22 strictly correlated electrons in a Gaussian dot with a dome-shaped core

In the continuous plane, 22 electrons have a density ρ that is the sum of a part ∝ (1 − r²/4) for r < 2, holding 6, and a part ∝ exp(−r²/25), holding 16. Pairs at distance d repel with w = 1/d. V is the least mean repulsion of any plan, a joint distribution of the 22 positions with density ρ.

Bounds on V and on integrals are rounded outwards (lower ones down, upper ones up), and percentages come from the printed numbers unless stated otherwise. The tangent's constant term is rounded down.

For a closed-form bound, project each position stereographically to a unit vector X in three dimensions, with r = 1.9 on the equator. Then 1/d = cc′/|X − X′| for c² = 3.8/(3.61 + r²). By its tangent in |X − X′|² near 1.45², 1/|X − X′| is at least 0.7064 + 0.328 X·X′. The pair sums are squares of Σc and ΣcX less self-terms, and a mean square is at least the squared mean. With ∫ρc ≥ 12.87, ∫ρc² ≤ 8.982 and |∫ρcX| ≥ 0.43, this gives V ≥ ½[0.7064(12.87² − 8.982) + 0.328(0.43² − 8.982)] ≥ 53.8.

Upper bounds. The mean number N(r) within r is 1, 2, … at r = 0.532, 0.766, 0.955, 1.13, 1.29, 1.46, 1.64, 1.87, 2.28, 2.68, 3.06, 3.43, 3.79, 4.16, 4.55, 4.95, 5.39, 5.89, 6.47, 7.21, 8.33. Cut ρ into 2200 thin annuli of equal weight, deal them into 100 equally likely configurations, optimize each one's angles and rotate it at random. Placing electrons at N(r) = t, 1 + t, 2 + t, … for 0 < t < 1 gives V ≤ 62.489, the zigzag t, 2 − t, 2 + t, 4 − t, 4 + t, … gives 62.416, and annealing the deal gives 62.358 (14 s).

Lower bounds. Suppose w ≥ g = u(r) + u(r′) + Σ_{l≤L} K_l(r, r′) cos lθ at all radii and mutual angles θ, where each kernel K_l is positive semidefinite. Summed over all pairs and self-pairs, its term is a sum of squared multipole moments, which average at least those of ρ (zero for l > 0). So V ≥ 21∫ρu + ½∬ρρK₀ − ½Σ∫ρK_l(r, r). A semidefinite program finds g in 22 radial splines, and interval arithmetic checks it everywhere, lowering it slightly where needed. Gaps to the best plan are relative to its repulsion:
L | unknowns | V ≥ | gap | time | g at r = r′ = 3.1
0 | 253 | 45.125 | 28% | 6 s | 0.161
1 | 506 | 56.426 | 9.5% | 10 s | 0.227 + 0.100 cos θ
2 | 759 | 60.190 | 3.5% | 7 s | 0.265 + 0.150 cos θ + 0.046 cos 2θ
3 | 1012 | 61.590 | 1.2% | 11 s | 0.289 + 0.185 cos θ + 0.073 cos 2θ + 0.023 cos 3θ
4 | 1265 | 62.088 | 0.43% | 13 s | 0.304 + 0.208 cos θ + 0.090 cos 2θ + 0.036 cos 3θ + 0.010 cos 4θ
6 | 1771 | 62.271 | 0.14% | 25 s | 0.317 + 0.228 cos θ + 0.108 cos 2θ + 0.050 cos 3θ + 0.020 cos 4θ + 0.006 cos 5θ + 0.001 cos 6θ
8 | 2277 | 62.277 | 0.13% | 28 s | 0.317 + 0.229 cos θ + 0.108 cos 2θ + 0.050 cos 3θ + 0.020 cos 4θ + 0.007 cos 5θ + 0.001 cos 6θ
Terms of g under 0.0005 in size are left out.

So 62.277 ≤ V ≤ 62.358. What follows is uncertified. In the best plan, multipole fluctuations account for 3% of the unrounded gap (l = 0), 6% (l = 1), 3% (l = 2) and 3% (l = 3). The rest is any other l, w − g on the plan's pairs, and discretization.

The bound's derivative approximates the Kantorovich potential v = δV/δρ; a trap −v would balance the repulsion. The last three columns are averages over the best plan, for an electron at r and for the count within r:
r | N(r) | ρ | v − v(10) | r² × outward force | distance to nearest neighbour | count's variance
0.24 | 0.21 | 1.1 | 8.28 | 0.04 | 1.0 | 0.2
0.41 | 0.60 | 1.1 | 8.14 | 0.18 | 1.0 | 0.2
0.94 | 2.91 | 0.94 | 7.30 | 1.86 | 1.0 | 0.4
1.3 | 5.04 | 0.74 | 6.50 | 3.80 | 1.1 | 0.7
1.8 | 7.73 | 0.36 | 5.41 | 6.41 | 1.2 | 0.5
2.6 | 9.79 | 0.16 | 4.10 | 9.16 | 1.7 | 0.2
3.5 | 12.20 | 0.12 | 3.08 | 11.65 | 2.3 | 0.5
4.3 | 14.36 | 0.097 | 2.41 | 13.95 | 2.7 | 0.5
5.3 | 16.80 | 0.066 | 1.73 | 16.91 | 3.2 | 0.3
6.5 | 19.05 | 0.038 | 1.10 | 19.32 | 3.6 | 0.5
9.1 | 21.42 | 0.0074 | 0.210 | 21.21 | 5.1 | 0.2
10 | 21.71 | 0.0037 | 0 | 21.37 | 5.8 | 0.2

How closely the rounded series for g follow w at r = r′ = 3.1 (rounded and not yet lowered, they can slightly exceed it):
θ | w | L = 1 | L = 2 | L = 4 | L = 8
15° | 1.236 | 0.324 | 0.450 | 0.613 | 0.679
30° | 0.623 | 0.314 | 0.418 | 0.524 | 0.552
45° | 0.421 | 0.298 | 0.371 | 0.416 | 0.419
60° | 0.323 | 0.277 | 0.317 | 0.322 | 0.322
75° | 0.265 | 0.253 | 0.264 | 0.259 | 0.264
90° | 0.228 | 0.227 | 0.219 | 0.224 | 0.228
105° | 0.203 | 0.201 | 0.186 | 0.203 | 0.203
120° | 0.186 | 0.177 | 0.167 | 0.186 | 0.186
150° | 0.167 | 0.140 | 0.158 | 0.164 | 0.168
180° | 0.161 | 0.127 | 0.161 | 0.160 | 0.160

Each program's dual is a relaxed pair distribution. In any plan 22 + 2⟨Σ_{i<j} cos lθ⟩ is a mean square, but these distributions need to keep it nonnegative only for l ≤ L:
l | L = 1 | L = 2 | L = 4 | L = 8 | plan
1 | 0.3 | 0.1 | 0.1 | 0.1 | 0.1
2 | −428 | 1.9 | 1.3 | 1.6 | 1.9
3 | 82 | −401 | 0.9 | 1.4 | 0.8
4 | 448 | 109 | 8 | 5 | 3
5 | −73 | 50 | −258 | 9 | 10
6 | −366 | 384 | 156 | 9 | 18